Raising a lower bound with T1 and T2 operators, a few at a time: 7 electrons in 6 orbitals of CoHF

CoHF, bent to 120°. It lies in the xy plane. Bond lengths in Å: Co–H 1.55. We keep 7 electrons in 6 localized ROHF/def2-SVP orbitals of the doublet, and freeze the other 30. Filled in the mean field: 1 = d(Co), 2 = dz²(Co), 3 = σ(Co–H). Half filled: 4 = d′(Co). Empty: 5 = sd(Co), 6 = σ*(Co–H).

Let a_p and b_p remove an up and a down electron from orbital p, and E_pq = a_p†a_q + b_p†b_q. Then H = Σ h_pq E_pq + ½ Σ (pq|rs) (E_pq E_rs − δ_qr E_ps) is defined by these rounded integrals, with h_pq = h_qp and (pq|rs) = (qp|rs) = (rs|pq). Any others are set to zero. That can drop small repulsion integrals, apart from their mean field, which we add to h. With that and the rounding, this H is only a model of the active space. Energies are in millihartree.
h11 = −4968, h22 = −4930, h33 = −2867, h44 = −4950, h55 = −4195, h66 = −2617, h14 = 19, h23 = 107, h25 = 109, h26 = 269, h35 = 515, h36 = −266, h56 = 940
(11|11) = 962, (11|22) = 888, (11|33) = 388, (11|44) = 891, (11|55) = 761, (11|66) = 450, (22|22) = 943, (22|33) = 373, (22|44) = 913, (22|55) = 740, (22|66) = 439, (33|33) = 532, (33|44) = 374, (33|55) = 358, (33|66) = 360, (44|44) = 969, (44|55) = 752, (44|66) = 441, (55|55) = 696, (55|66) = 411, (66|66) = 347
(12|12) = 33, (13|13) = 7, (14|14) = 37, (15|15) = 25, (16|16) = 9, (23|23) = 4, (24|24) = 21, (25|25) = 36, (26|26) = 16, (34|34) = 3, (35|35) = 24, (36|36) = 81, (45|45) = 33, (46|46) = 11, (56|56) = 68
(11|14) = −2, (11|23) = −20, (11|25) = −14, (11|26) = −64, (11|35) = −106, (11|36) = 77, (11|56) = −192, (22|14) = −2, (22|23) = −18, (22|25) = −35, (22|26) = −60, (22|35) = −96, (22|36) = 76, (22|56) = −178, (33|14) = −5, (33|23) = −9, (33|25) = −5, (33|26) = −12, (33|35) = −25, (33|36) = −102, (33|56) = −48, (44|14) = −2, (44|23) = −16, (44|25) = −42, (44|26) = −55, (44|35) = −98, (44|36) = 77, (44|56) = −182, (55|14) = −2, (55|23) = −14, (55|25) = −30, (55|26) = −41, (55|35) = −90, (55|36) = 66, (55|56) = −162, (66|14) = −2, (66|23) = −8, (66|25) = −6, (66|26) = −17, (66|35) = −37, (66|36) = −16, (66|56) = −65
(12|13) = 4, (12|15) = −11, (12|16) = 2, (12|45) = 2, (12|46) = −2, (13|15) = −6, (13|16) = 5, (14|23) = 2, (14|25) = −2, (14|26) = 3, (14|56) = 2, (15|16) = −8, (16|45) = −2, (23|25) = −4, (23|26) = 7, (23|35) = 3, (23|56) = 6, (24|45) = 3, (24|46) = −3, (25|26) = −8, (25|35) = 3, (25|36) = −2, (25|56) = 8, (26|35) = 9, (26|36) = −6, (26|56) = 18, (34|45) = −5, (34|46) = 5, (35|36) = −12, (35|56) = 37, (36|56) = −20, (45|46) = −12

E₀ is the lowest energy of this finite-basis H for 7 electrons with total spin 1/2. ⟨H⟩ is linear in the moments γ_pq = ⟨E_pq⟩ and Γ(pq|rs) = ⟨E_pq E_rs⟩ − δ_qr γ_ps, the spin-free one- and two-electron reduced density matrices (RDMs). As H is real, we can take the state to be real, with γ_pq = γ_qp and Γ(pq|rs) = Γ(rs|pq) = Γ(qp|sr). Minimizing ⟨H⟩ over all values of the moments that meet a chosen set of necessary conditions is a semidefinite program, and gives a lower bound (the variational 2-RDM method, or bootstrap).

Our operators are the excitations E_pq, the triplet excitations M_pq = √6 b_p†a_q, the singlet pairs S_pq = b_q a_p + b_p a_q, the triplet pairs T_pq = √6 a_q a_p, the hole pairs S† and T†, and c_p = √2 a_p and c†. The square roots only clear fractions. Averaging a state over all directions of its spin leaves γ and Γ unchanged, so we always do so, for trial states too. Then γ and Γ determine the averages of our operators' products, through ⟨a_p†a_q⟩ = γ_pq/2, ⟨a_p†b_r†b_s a_q⟩ = [2Γ(pq|rs) + Γ(ps|rq)]/6 and ⟨a_p†a_r†a_s a_q⟩ = [Γ(pq|rs) − Γ(ps|rq)]/6, and the same with a and b exchanged.

The N-representability conditions that we impose are:
- Sum rules, two for the number of electrons and one for the total spin: Σ γ_pp = 7, Σ_r Γ(pq|rr) = 6γ_pq and Σ Γ(pq|qp) = −12.
- The square O†O has ⟨O†O⟩ ≥ 0 for every real combination O of the operators in a chosen basis, so that their moment matrix ⟨A†B⟩ is positive semidefinite. It has a block for each type of operator, and the constant 1 counts as type E. Complete blocks give the P (S, T), Q (S†, T†) and G (E, M) conditions.

For a cubic operator O, the three-body terms cancel in the anticommutator {O†, O} = O†O + OO†, which we take as its square. So ⟨{O†, O}⟩ ≥ 0 is one more condition on the same moments (Erdahl). Cubic operators in the basis get blocks of their own, with entries ⟨{A†, B}⟩. The blocks Ec and Ma hold the products E_pq c_r (spin 1/2) and M_pq a_r (spin 3/2), and if complete they give the T2 condition. Sc and Ta hold S_pq c_r (spin 1/2) and T_pq a_r (spin 3/2), and give T1. Not all are independent, as S_pq c_r + S_qr c_p + S_rp c_q = 0.

This H is small enough to diagonalize, so we do that first. To make a trial state, we take the main kets of the exact lowest state, and optimize and round their amplitudes. This trial state, which we don't normalize, gives an upper bound. In its kets, pq creates the singlet pair a_p†b_q† + a_q†b_p†, pp creates a_p†b_p†, and a lone p creates a_p†.
ψ = 200|11 22 33 4⟩ − 28|11 33 55 4⟩ − 28|22 33 55 4⟩ − 18|11 22 66 4⟩ − 17|11 24 33 5⟩ + 10|22 33 56 4⟩ + 8|11 33 56 4⟩ + 6|11 24 33 6⟩ − 6|11 26 35 4⟩ − 5|25 33 44 1⟩ + 4|11 22 34 5⟩ − 4|11 22 34 6⟩ − 4|11 33 66 4⟩ − 4|22 33 66 4⟩ − 3|11 22 55 4⟩ − 3|11 23 66 4⟩ + 3|11 26 33 4⟩ + 3|11 55 66 4⟩ − 3|22 33 44 1⟩ + 3|22 55 66 4⟩ + 3|26 33 44 1⟩ + 2|11 22 36 4⟩ + 2|11 22 56 4⟩ + 2|11 23 55 4⟩ + 2|11 24 66 5⟩ − 2|12 33 44 5⟩ − |11 26 45 3⟩ − |11 36 55 4⟩ − |22 35 66 4⟩ − |22 36 55 4⟩
Its energy is U ≈ −17260.555, and its correlation energy, counted from its first ket, is 21. The orbitals hold 1.95, 1.94, 1.98, 1.00, 0.10 and 0.03 electrons. By the gap we mean U minus the lower bound, and by a gain or loss a rise or fall of the lower bound. We also use E₀ to judge our progress and decide when to stop.

We start with every linear and quadratic operator in the basis. The bound is then −17276.18.

At each step we look for single operators or small groups that would rule out the current minimizer, and shortlist them, mainly by cheap estimates that use ψ. We try each candidate by solving again, and keep the one that raises the bound most per operator. Those that we show or work through are picked afterwards: the winner, and a sample that favours large gains and violations. Choices are made before rounding, and ties or very near ties are broken arbitrarily. Gains, losses and computed bounds follow from the rounded gaps, so a very small gain or loss shows as zero. Moments, matrix entries, weights and other diagnostics are each rounded from unrounded values, so they can disagree in the last digits, or show as zero when small. Numbers are computed in floating point unless they are called proved. Proved bounds are rounded outwards, and the windows between them come from the printed numbers, as do percentages. By the minimizer we mean the optimal moments, taken near their analytic centre if they aren't unique.

The dual solution is a certificate: it writes ⟨H⟩ as the bound plus nonnegative terms, such as weighted squares. A term's slack is its value in ψ, so the slacks add up to the gap and show where the bound, or ψ, falls short. In a tight certificate, an operator's square can therefore have a large weight only if the operator nearly annihilates ψ. A certificate's split into squares isn't unique, so squares that we quote in different places can come from different splits. In tables, O combines the new operators, and perhaps some already in the basis, so that its square has a negative average at the minimizer.

Step 1. The gap is 15.62. We try 16 candidates, and show 9.
Terms with most slack, taking at most one from each block: the square of M33 + 0.99 M66 − 0.6 M36 + 0.28 M35 + … with weight 24 has 2.8; the square of E45 − 0.68 E46 + 0.42 E54 − 0.4 E34 + … with weight 9.3 has 2.0.
add | O | ⟨{O†, O}⟩ | in ψ | gain
M23a6 | M23a6 | −0.049 | 0.019 | 0.15
M32a3 | M32a3 | −0.032 | 0.015 | 0.07
M32a4 | M32a4 | −0.12 | 0.093 | 0.78
S22c1, S44c1, S55c1 | S55c1 + 0.3 S44c1 + 0.2 S22c1 | −0.34 | 0.036 | 0.67
S44c1, S55c1 | S55c1 + 0.4 S44c1 | −0.17 | 0.16 | 0.17
S44c1, S55c1, S56c1 | S55c1 − 0.6 S56c1 + 0.4 S44c1 | −0.41 | 0.21 | 0.70
T34a5, T34a6 | T34a6 + 0.3 T34a5 | −0.078 | 0.012 | 0.40
T34a6 | T34a6 | −0.023 | 0.021 | 0.03
T35a6 | T35a6 | −0.056 | 0.0024 | 0.63
We keep M32a4, which takes two electrons from dz²(Co) and d′(Co) and puts one into σ(Co–H).

Step 2. The gap is 14.84. We try 30 candidates, and show 9.
(a) The minimizer has γ11 = 1.75 (1.95 in ψ) and Γ(13|31) = −1.66 (−1.93 in ψ; coefficient 7 in ⟨H⟩, counting every term with this moment). For A = M13a6 and B = M13a5,
⟨{A†, A}⟩ = 3γ11 − 2Γ(11|33) − 2Γ(11|66) − Γ(13|31) − Γ(16|61) + Γ(33|66) − Γ(36|63) = 0.019
⟨{A†, B}⟩ = −2Γ(11|56) − Γ(15|61) + Γ(33|56) − Γ(35|63) = −0.183, ⟨{B†, B}⟩ = 3γ11 − 2Γ(11|33) − 2Γ(11|55) − Γ(13|31) − Γ(15|51) + Γ(33|55) − Γ(35|53) = 0.46
So O = A + 0.4B has ⟨{O†, O}⟩ = −0.054, against 0.027 in ψ.
Adding M13a5 and M13a6 gains 0.22, though neither helps alone.
(b) The minimizer has γ55 = 0.35 (0.10 in ψ) and Γ(45|45) = −0.22 (0.00 in ψ; coefficient 33 in ⟨H⟩). For A = S55c1, B = S44c1 and C = S22c1,
⟨{A†, A}⟩ = 8 − 4γ11 − 8γ55 + 4Γ(11|55) + 4Γ(55|55) = 0.21
⟨{A†, B}⟩ = 4Γ(45|45) = −0.89, ⟨{B†, B}⟩ = 8 − 4γ11 − 8γ44 + 4Γ(11|44) + 4Γ(44|44) = 2.07
⟨{A†, C}⟩ = 4Γ(25|25) = −1.06, ⟨{B†, C}⟩ = 4Γ(24|24) = 0.35, ⟨{C†, C}⟩ = 8 − 4γ11 − 8γ22 + 4Γ(11|22) + 4Γ(22|22) = 4.72
So O = A + 0.4B + 0.2C has ⟨{O†, O}⟩ = −0.35, against 0.037 in ψ.
Adding S22c1, S44c1 and S55c1 gains 0.63, though none of them helps alone.
(c) The minimizer has γ22 = 1.61 (1.94 in ψ) and Γ(23|32) = −1.55 (−1.92 in ψ; coefficient 4 in ⟨H⟩). For A = M23a6,
⟨{A†, A}⟩ = 3γ22 − 2Γ(22|33) − 2Γ(22|66) − Γ(23|32) − Γ(26|62) + Γ(33|66) − Γ(36|63) = −0.018
So O = A has ⟨{O†, O}⟩ = −0.018, against 0.019 in ψ.
Adding M23a6 gains 0.02.
Gains from other candidates: M23a4 → 0.08; M31a3 → 0.07; M43a6 → 0.01; M64a5 → 0.09; S44c1, S55c1 and S56c1 → 0.60; T35a6 → 0.79.
We keep T35a6, which takes three electrons from σ(Co–H), sd(Co) and σ*(Co–H).

Step 3. The gap is 14.05. We try 48 candidates, and show 5.
Gains from some candidates: M33a4 → 0.13; M64a5 → 0.08; S22c1, S44c1 and S55c1 → 0.69; S22c1, S44c1, S55c1 and S56c1 → 1.22; T23a6 → 0.11.
A larger group can help where its members can't. So when progress is slow, we may also add many of a block's operators at once, and repeatedly drop those that the certificate needs least. Of the groups along the way that are small enough for one step (never over 14) and keep over 15% of the gain that the pruning starts with, we take the one that gains most per operator. Blocks that are hardly violated or lack fewer than four operators are left out. A dash means that the operators added gain too little to be worth pruning, or that pruning left no such group. In blocks Ec, Ma and Sc the pruning starts from only 64 of the missing operators.
block | lowest eigenvalue if complete | missing operators | gain from all | group left by pruning | its gain | per operator
Ec | −0.32 | 216 | 9.53 | E11c5, E21c1, E22c5, E24c4, E25c5, E33c5, E44c5, E52c2, E52c5, E54c4, E55c5 | 1.51 | 0.14
Ma | −0.12 | 89 | 5.60 | M13a5, M13a6, M23a6, M43a5, M43a6, M63a5, M63a6 | 1.02 | 0.15
Sc | −0.53 | 90 | 5.67 | S22c1, S44c1, S55c1, S56c1 | 1.22 | 0.31
Ta | −0.090 | 19 | 2.71 | T23a5, T23a6, T34a5, T34a6 | 1.56 | 0.39
We keep T23a5, T23a6, T34a5 and T34a6.

Step 4. The gap is 12.49. We try 48 candidates, and show 7.
Gains from some candidates: E22c5, E33c5, E44c5, E54c4 and E55c5 → 0.11; M22a3, M23a6, M52a3, M53a5 and M62a3 → 0.21; S22c1, S25c1, S44c1, S55c1 and S56c1 → 1.22; S22c1, S44c1 and S55c1 → 0.50; S22c1, S44c1, S55c1 and S56c1 → 0.93; T13a5 and T13a6 → 0.47; T24a6 → 0.05.
We again add many operators at once and prune them. In blocks Ec, Ma and Sc the pruning starts from only 64 of the missing operators.
block | lowest eigenvalue if complete | missing operators | gain from all | group left by pruning | its gain | per operator
Ec | −0.32 | 216 | 8.79 | E11c5, E21c1, E22c5, E24c4, E25c5, E33c5, E44c5, E52c2, E52c5, E54c4, E55c5, E64c4 | 1.55 | 0.13
Ma | −0.11 | 89 | 4.06 | M23a4, M31a2, M31a3, M31a5, M31a6, M43a5, M43a6, M51a6, M53a4, M61a5, M61a6 | 0.66 | 0.060
Sc | −0.48 | 90 | 5.62 | S22c1, S44c1, S55c1, S56c1 | 0.93 | 0.23
Ta | −0.083 | 15 | 1.15 | T13a5, T13a6 | 0.47 | 0.24
We keep S22c1, S25c1, S44c1, S55c1 and S56c1.

Step 5. The gap is 11.27. We try 49 candidates, and show 8.
Slack in each block or other part of the certificate, leaving out any that rounds to zero: E 5.7, M 1.5, S 0.8, S† 2.0, T† 0.5, Ma 0.5, Ta 0.3.
Terms with most slack: the square of E33 + 0.86 E66 − 0.72 E36 − 2.03 + … with weight 124 has 1.7; the square of S33† + 0.49 S11† + 0.3 S22† + 0.3 S44† + … with weight 34 has 1.0; the square of M66 + 0.75 M33 − 0.61 M36 + 0.52 M25 + … with weight 11 has 0.9.
(a) The minimizer has Γ(11|33) = 3.38 (3.86 in ψ) and Γ(13|31) = −1.64 (−1.93 in ψ; coefficient 7 in ⟨H⟩). For A = T13a6 and B = T13a5,
⟨{A†, A}⟩ = 6 − 3γ11 − 3γ33 − 3γ66 + Γ(11|33) + Γ(11|66) − Γ(13|31) − Γ(16|61) + Γ(33|66) − Γ(36|63) = −0.03
⟨{A†, B}⟩ = −3γ56 + Γ(11|56) − Γ(15|61) + Γ(33|56) − Γ(35|63) = −0.13, ⟨{B†, B}⟩ = 6 − 3γ11 − 3γ33 − 3γ55 + Γ(11|33) + Γ(11|55) − Γ(13|31) − Γ(15|51) + Γ(33|55) − Γ(35|53) = 0.27
So O = A + 0.4B has ⟨{O†, O}⟩ = −0.091, against 0.011 in ψ.
Adding T13a5 and T13a6 gains 0.61, and separately they gain 0.02 and 0.17.
(b) The minimizer has Γ(11|33) = 3.38 (3.86 in ψ) and Γ(13|31) = −1.64 (−1.93 in ψ; coefficient 7 in ⟨H⟩). For A = T13a6,
⟨{A†, A}⟩ = 6 − 3γ11 − 3γ33 − 3γ66 + Γ(11|33) + Γ(11|66) − Γ(13|31) − Γ(16|61) + Γ(33|66) − Γ(36|63) = −0.027
So O = A has ⟨{O†, O}⟩ = −0.027, against 0.022 in ψ.
Adding T13a6 gains 0.17.
(c) The minimizer has Γ(33|44) = 2.39 (1.98 in ψ). For A = M32a4 and B = M33a4,
⟨{A†, A}⟩ = 3γ33 − 2Γ(22|33) + Γ(22|44) − Γ(23|32) − Γ(24|42) − 2Γ(33|44) − Γ(34|43) = 0
⟨{A†, B}⟩ = −3Γ(23|33) + Γ(23|44) − Γ(24|43) = 0.022, ⟨{B†, B}⟩ = 3γ33 − 3Γ(33|33) − Γ(33|44) − 2Γ(34|43) = 0.003
So O = A − 0.9B has ⟨{O†, O}⟩ = −0.037, against 0.093 in ψ.
Adding M33a4 gains 0.06.
Gains from other candidates: M31a3 → 0.06; S13c5 → 0.12; S13c5 and S46c2 → 0.22; S46c2 → 0.10; T25a6 → 0.08.
We keep T13a5 and T13a6. The new certificate has T13a5 in the square of T13a6 + 0.34 T13a5 − 0.13 T34a6 − 0.05 T34a5, with weight 13, and its cross terms with T13a5 supply −8.6 of the coefficient −16 of Γ(15|61) in ⟨H⟩.

Step 6. The gap is 10.66. We try 47 candidates, and show 9.
(a) The minimizer has γ44 = 1.21 (1.00 in ψ). For A = T24a6 and B = T34a6,
⟨{A†, A}⟩ = 6 − 3γ22 − 3γ44 − 3γ66 + Γ(22|44) + Γ(22|66) − Γ(24|42) − Γ(26|62) + Γ(44|66) − Γ(46|64) = 0.017
⟨{A†, B}⟩ = −3γ23 + Γ(23|44) + Γ(23|66) − Γ(24|43) − Γ(26|63) = 0.044, ⟨{B†, B}⟩ = 6 − 3γ33 − 3γ44 − 3γ66 + Γ(33|44) + Γ(33|66) − Γ(34|43) − Γ(36|63) + Γ(44|66) − Γ(46|64) = 0.026
So O = A − 0.9B has ⟨{O†, O}⟩ = −0.041, against 0.10 in ψ.
Adding T24a6 gains 0.19.
(b) The minimizer has Γ(33|44) = 2.36 (1.98 in ψ). For A = M33a4 and B = M32a4,
⟨{A†, A}⟩ = 3γ33 − 3Γ(33|33) − Γ(33|44) − 2Γ(34|43) = −0.013
⟨{A†, B}⟩ = −3Γ(23|33) + Γ(23|44) − Γ(24|43) = 0.033, ⟨{B†, B}⟩ = 3γ33 − 2Γ(22|33) + Γ(22|44) − Γ(23|32) − Γ(24|42) − 2Γ(33|44) − Γ(34|43) = 0
So O = A − 0.8B has ⟨{O†, O}⟩ = −0.066, against 0.062 in ψ.
Adding M33a4 gains 0.15.
Gains from other candidates: M23a4 → 0.03; S11c3, S44c3 and S56c3 → 0.02; S13c5 and S46c2 → 0.23; S13c5, S46c2 and S66c1 → 0.31; S15c6 → 0.03; S46c2 → 0.11; T12a6 → 0.05.
We keep T24a6, which takes three electrons from dz²(Co), d′(Co) and σ*(Co–H). Since T24a6 takes an electron from the nearly empty σ*(Co–H), and its adjoint puts an electron into the nearly full dz²(Co), both nearly annihilate ψ, and its square averages to only 0.094 there. The new certificate has T24a6 in the square of T34a6 + 0.24 T34a5 − 0.19 T24a6 + …, with weight 20, and its cross terms with T24a6 supply −7.7 of the coefficient −32 of Γ(23|44) in ⟨H⟩.

Step 7. The gap is 10.47. We try 48 candidates, and show 6.
Gains from some candidates: M12a3, M31a2 and M31a5 → 0.06; S13c5 → 0.11; S13c5 and S46c2 → 0.20; S45c2 → 0.02; S46c2 → 0.09; T13a4 → 0.14.
We again add many operators at once and prune them. In blocks Ec, Ma and Sc the pruning starts from only 64 of the missing operators.
block | lowest eigenvalue if complete | missing operators | gain from all | group left by pruning | its gain | per operator
Ec | −0.17 | 216 | 6.84 | E11c5, E21c1, E22c2, E22c5, E25c5, E33c5, E44c2, E44c5, E51c1, E52c2, E52c5, E54c4, E55c5 | 0.26 | 0.020
Ma | −0.091 | 89 | 3.28 | M11a6, M13a5, M13a6, M22a3, M23a5, M23a6, M33a4, M43a6, M44a6, M52a3, M53a5, M53a6, M55a6, M63a6 | 0.42 | 0.030
Sc | −0.19 | 85 | 4.19 | S33c5, S33c6, S36c5, S55c3, S66c3 | 1.02 | 0.20
Ta | −0.032 | 12 | 0.58 | T12a3, T12a6, T13a4, T15a6, T25a6 | 0.45 | 0.090
We keep S33c5, S33c6, S36c5, S55c3 and S66c3.

Step 8. The gap is 9.45. We try 49 candidates, and show 6.
The minimizer has Γ(33|44) = 2.32 (1.98 in ψ). For A = M32a4, B = M31a2 and C = M31a5,
⟨{A†, A}⟩ = 3γ33 − 2Γ(22|33) + Γ(22|44) − Γ(23|32) − Γ(24|42) − 2Γ(33|44) − Γ(34|43) = 0
⟨{A†, B}⟩ = Γ(12|24) + Γ(13|34) − Γ(14|22) + 2Γ(14|33) = 0.036, ⟨{B†, B}⟩ = 3γ33 + Γ(11|22) − 2Γ(11|33) − Γ(12|21) − Γ(13|31) − 2Γ(22|33) − Γ(23|32) = 0.24
⟨{A†, C}⟩ = Γ(12|54) − Γ(14|52) = −0.001, ⟨{B†, C}⟩ = Γ(11|25) − Γ(12|51) − Γ(23|35) − 2Γ(25|33) = −0.21, ⟨{C†, C}⟩ = 3γ33 − 2Γ(11|33) + Γ(11|55) − Γ(13|31) − Γ(15|51) − 2Γ(33|55) − Γ(35|53) = 0.29
So O = A − 0.3B − 0.2C has ⟨{O†, O}⟩ = −0.013, against 0.10 in ψ.
Adding M31a2 and M31a5 gains 0.02, and separately they gain 0.01 and 0.00.
Other candidates:
add | O | ⟨{O†, O}⟩ | in ψ | gain
M52a6, M62a5, M62a6 | M62a6 + 0.3 M62a5 + 0.2 M52a6 | −0.027 | 0.010 | 0.07
S11c6 | S33c6 + 0.7 S66c3 + 0.3 S33c5 − 0.2 S55c3 − 0.14 S11c6 | −0.0062 | 0.011 | 0.09
S55c6 | S33c6 + 0.7 S66c3 + 0.3 S33c5 − 0.1 S55c3 + 0.04 S55c6 | −0.0072 | 0.014 | 0.13
S22c6 | S33c6 + 0.6 S66c3 + 0.3 S33c5 − 0.2 S22c6 − 0.1 S55c3 | −0.0093 | 0.0093 | 0.13
S46c2 | S55c1 − 0.7 S46c2 − 0.6 S56c1 + 0.5 S25c1 + 0.4 S44c1 + 0.2 S22c1 | −0.037 | 0.067 | 0.07
We keep S55c6, which takes three electrons from sd(Co) and σ*(Co–H).

Step 9. The gap is 9.32. We try 48 candidates, and show 9.
(a) The minimizer has Γ(33|44) = 2.32 (1.98 in ψ). For A = M33a4,
⟨{A†, A}⟩ = 3γ33 − 3Γ(33|33) − Γ(33|44) − 2Γ(34|43) = −0.017
So O = A has ⟨{O†, O}⟩ = −0.017, against 0.010 in ψ.
Adding M33a4 gains 0.03.
(b) The minimizer has Γ(11|33) = 3.47 (3.86 in ψ) and Γ(13|31) = −1.73 (−1.93 in ψ; coefficient 7 in ⟨H⟩). For A = T13a6, B = T13a5 and C = T12a3,
⟨{A†, A}⟩ = 6 − 3γ11 − 3γ33 − 3γ66 + Γ(11|33) + Γ(11|66) − Γ(13|31) − Γ(16|61) + Γ(33|66) − Γ(36|63) = 0.0262
⟨{A†, B}⟩ = −3γ56 + Γ(11|56) − Γ(15|61) + Γ(33|56) − Γ(35|63) = −0.0776, ⟨{B†, B}⟩ = 6 − 3γ11 − 3γ33 − 3γ55 + Γ(11|33) + Γ(11|55) − Γ(13|31) − Γ(15|51) + Γ(33|55) − Γ(35|53) = 0.230
⟨{A†, C}⟩ = 3γ26 − Γ(11|26) + Γ(12|61) + Γ(23|36) − Γ(26|33) = −0.059, ⟨{B†, C}⟩ = 3γ25 − Γ(11|25) + Γ(12|51) + Γ(23|35) − Γ(25|33) = −0.23, ⟨{C†, C}⟩ = 6 − 3γ11 − 3γ22 − 3γ33 + Γ(11|22) + Γ(11|33) − Γ(12|21) − Γ(13|31) + Γ(22|33) − Γ(23|32) = 4.82
So O = A + 0.4B + 0.03C has ⟨{O†, O}⟩ = −0.0038, against 0.010 in ψ.
Adding T12a3 gains 0.09.
(c) The minimizer has Γ(33|56) = −0.13 (−0.06 in ψ; coefficient −96 in ⟨H⟩) and Γ(33|33) = 1.940 (1.972 in ψ). For A = S33c6, B = S33c5, C = S66c5 and D = S55c6,
⟨{A†, A}⟩ = 8 − 8γ33 − 4γ66 + 4Γ(33|33) + 4Γ(33|66) = 0.1014
⟨{A†, B}⟩ = −4γ56 + 4Γ(33|56) = −0.2483, ⟨{B†, B}⟩ = 8 − 8γ33 − 4γ55 + 4Γ(33|33) + 4Γ(33|55) = 0.845
⟨{A†, C}⟩ = −4Γ(35|36) = −0.133, ⟨{B†, C}⟩ = 4Γ(36|36) = −0.885, ⟨{C†, C}⟩ = 8 − 4γ55 − 8γ66 + 4Γ(55|66) + 4Γ(66|66) = 6.87
⟨{A†, D}⟩ = 4Γ(35|35) = −0.186, ⟨{B†, D}⟩ = −4Γ(35|36) = −0.13, ⟨{C†, D}⟩ = 4γ56 − 4Γ(55|56) − 4Γ(56|66) = −0.08, ⟨{D†, D}⟩ = 8 − 8γ55 − 4γ66 + 4Γ(55|55) + 4Γ(55|66) = 6.57
So O = A + 0.4B + 0.07C + 0.04D has ⟨{O†, O}⟩ = −0.0055, against 0.012 in ψ.
Adding S66c5 gains 0.21.
Gains from other candidates: M33a4 and M43a6 → 0.06; S13c5 → 0.08; S35c6 → 0.04; S46c2 → 0.07; S46c2 and S66c1 → 0.15; S66c1 → 0.07.
We keep S66c5, which takes three electrons from sd(Co) and σ*(Co–H).

Step 10. The gap is 9.11. We try 48 candidates, and show 7.
add | O | ⟨{O†, O}⟩ | in ψ | gain
M33a4 | M33a4 | −0.020 | 0.010 | 0.04
M33a4, M43a6 | M33a4 + 0.5 M43a6 | −0.041 | 0.015 | 0.07
S13c4 | S36c5 + 0.4 S66c3 − 0.2 S55c3 − 0.1 S13c4 − 0.1 S33c5 | −0.0082 | 0.025 | 0.14
S13c5 | S55c1 − 0.7 S56c1 + 0.4 S13c5 + 0.4 S25c1 + 0.4 S44c1 + 0.16 S22c1 | −0.030 | 0.029 | 0.08
S13c6 | S55c1 − 0.7 S56c1 − 0.6 S13c6 + 0.5 S25c1 + 0.4 S44c1 + 0.16 S22c1 | −0.023 | 0.017 | 0.07
S56c3 | S66c3 + 0.8 S56c3 + 0.5 S36c5 − 0.1 S33c5 − 0.04 S66c5 | −0.012 | 0.015 | 0.13
T12a3 | T13a6 + 0.4 T13a5 + 0.04 T12a3 | −0.0060 | 0.012 | 0.10
We keep S13c4, which takes three electrons from d(Co), σ(Co–H) and d′(Co). The new certificate has S13c4 in the square of S36c5 − 0.17 S55c3 − 0.13 S33c6 − 0.023 S13c4 + …, with weight 47, and its cross terms with S13c4 supply −2.1 of the coefficient −4 of Γ(16|45) in ⟨H⟩.

Step 11. The gap is 8.97. We try 49 candidates, and show 6.
add | O | ⟨{O†, O}⟩ | in ψ | gain
M33a4 | M33a4 | −0.023 | 0.010 | 0.05
S11c3 | S66c3 + 0.9 S33c6 − 0.4 S55c3 + 0.25 S33c5 − 0.07 S11c3 | −0.0073 | 0.033 | 0.09
S11c3, S22c3, S25c3, S44c3, S56c3 | S56c3 − 0.8 S55c3 + 0.5 S25c3 − 0.2 S11c3 − 0.2 S22c3 − 0.2 S44c3 | −0.11 | 0.092 | 0.81
S35c6 | S35c6 − 0.8 S66c3 + 0.1 S33c5 − 0.03 S55c6 | −0.013 | 0.016 | 0.12
T12a3 | T13a6 + 0.4 T13a5 + 0.04 T12a3 | −0.0059 | 0.012 | 0.11
T12a3, T12a6, T15a6 | T12a6 + 0.9 T15a6 − 0.8 T13a6 − 0.1 T12a3 | −0.049 | 0.070 | 0.25
We keep S11c3, S22c3, S25c3, S44c3 and S56c3. To see why S56c3 and S11c3 go together, note that S56c3|22 33 56 4⟩ = S11c3|11 22 33 4⟩. These kets have amplitudes 10 and 200 in ψ, so they cancel in S56c3 − 0.05 S11c3. Its square averages to 0.018 in ψ, against 0.036 for S56c3 alone. The new certificate has S11c3 in the square of S56c3 + 0.55 S66c3 − 0.44 S36c5 − 0.09 S11c3 + …, with weight 12, and its cross terms with S11c3 supply −10 of the coefficient −16 of Γ(15|16) in ⟨H⟩.

At steps 6 and 8 we also tried adding many operators at once and pruning them, but got no better small group. With 27 operators added, the bound is −17268.72 and the gap is 8.16. We stop here, after trying two more steps and undoing them, because they gain little per operator. The first one's best candidate, T12a3, would gain only 0.08. Adding many operators at once and pruning them gives no better small group.

Gains from completing one block: Ec → 4.62; Ma → 2.15; Sc → 1.88; Ta → 0.43.
Completing every cubic block would leave a gap of 3.17.

Call an orbital full if it holds over 1.5 electrons in ψ, empty if under 0.5, and otherwise half-full. This is what the bound loses when a whole class of operators is taken out of the basis, leaving aside the constant and any linear operators:
block | takes electrons from | puts them into | operators | loss
Ma | full, half-full | full | 1 | 0.05
Sc | full, full, full | – | 3 | 1.22
Sc | full, full, half-full | – | 1 | 0.11
Sc | empty, full, full | – | 4 | 2.42
Sc | empty, empty, full | – | 6 | 3.36
Sc | full, half-full, half-full | – | 2 | 2.09
Sc | empty, empty, empty | – | 2 | 0.52
Ta | empty, full, full | – | 4 | 1.84
Ta | empty, full, half-full | – | 3 | 1.63
Ta | empty, empty, full | – | 1 | 0.53

The sum-of-squares certificate for the conditions that we chose, rounded to rational numbers and verified in exact arithmetic, proves E₀ ≥ −17268.72. These are some of its main squares:
weight | operator | slack
48 | S36c5 − 0.39 S33c6 − 0.22 S33c5 + 0.16 S56c3 + … | 0.2
33 | S33c6 + 0.45 S66c3 + 0.34 S33c5 − 0.27 S56c3 + … | 0.1
23 | T23a6 + 0.39 T23a5 + 0.1 T35a6 | 0.01
21 | T34a6 − 0.3 T24a6 + 0.26 T34a5 − 0.06 T13a6 + … | 0.3
13 | S56c3 + 0.76 S66c3 + 0.25 S25c3 − 0.18 S55c3 + … | 0.2
4.3 | S55c1 + 0.53 S25c1 − 0.47 S56c1 + 0.4 S44c1 + … | 0.04
Since S55c1 takes an electron from the nearly empty sd(Co), and its adjoint puts an electron into the nearly full d(Co), both nearly annihilate ψ, and its square averages to only 0.16 there.

With the trial state, we have proved −17268.72 ≤ E₀ ≤ −17260.55, a window of 8.17, or 39% of ψ's correlation energy. Our earlier diagonalization gave E₀ ≈ −17260.92, so the lower bound is off by 7.80 and the upper by 0.37.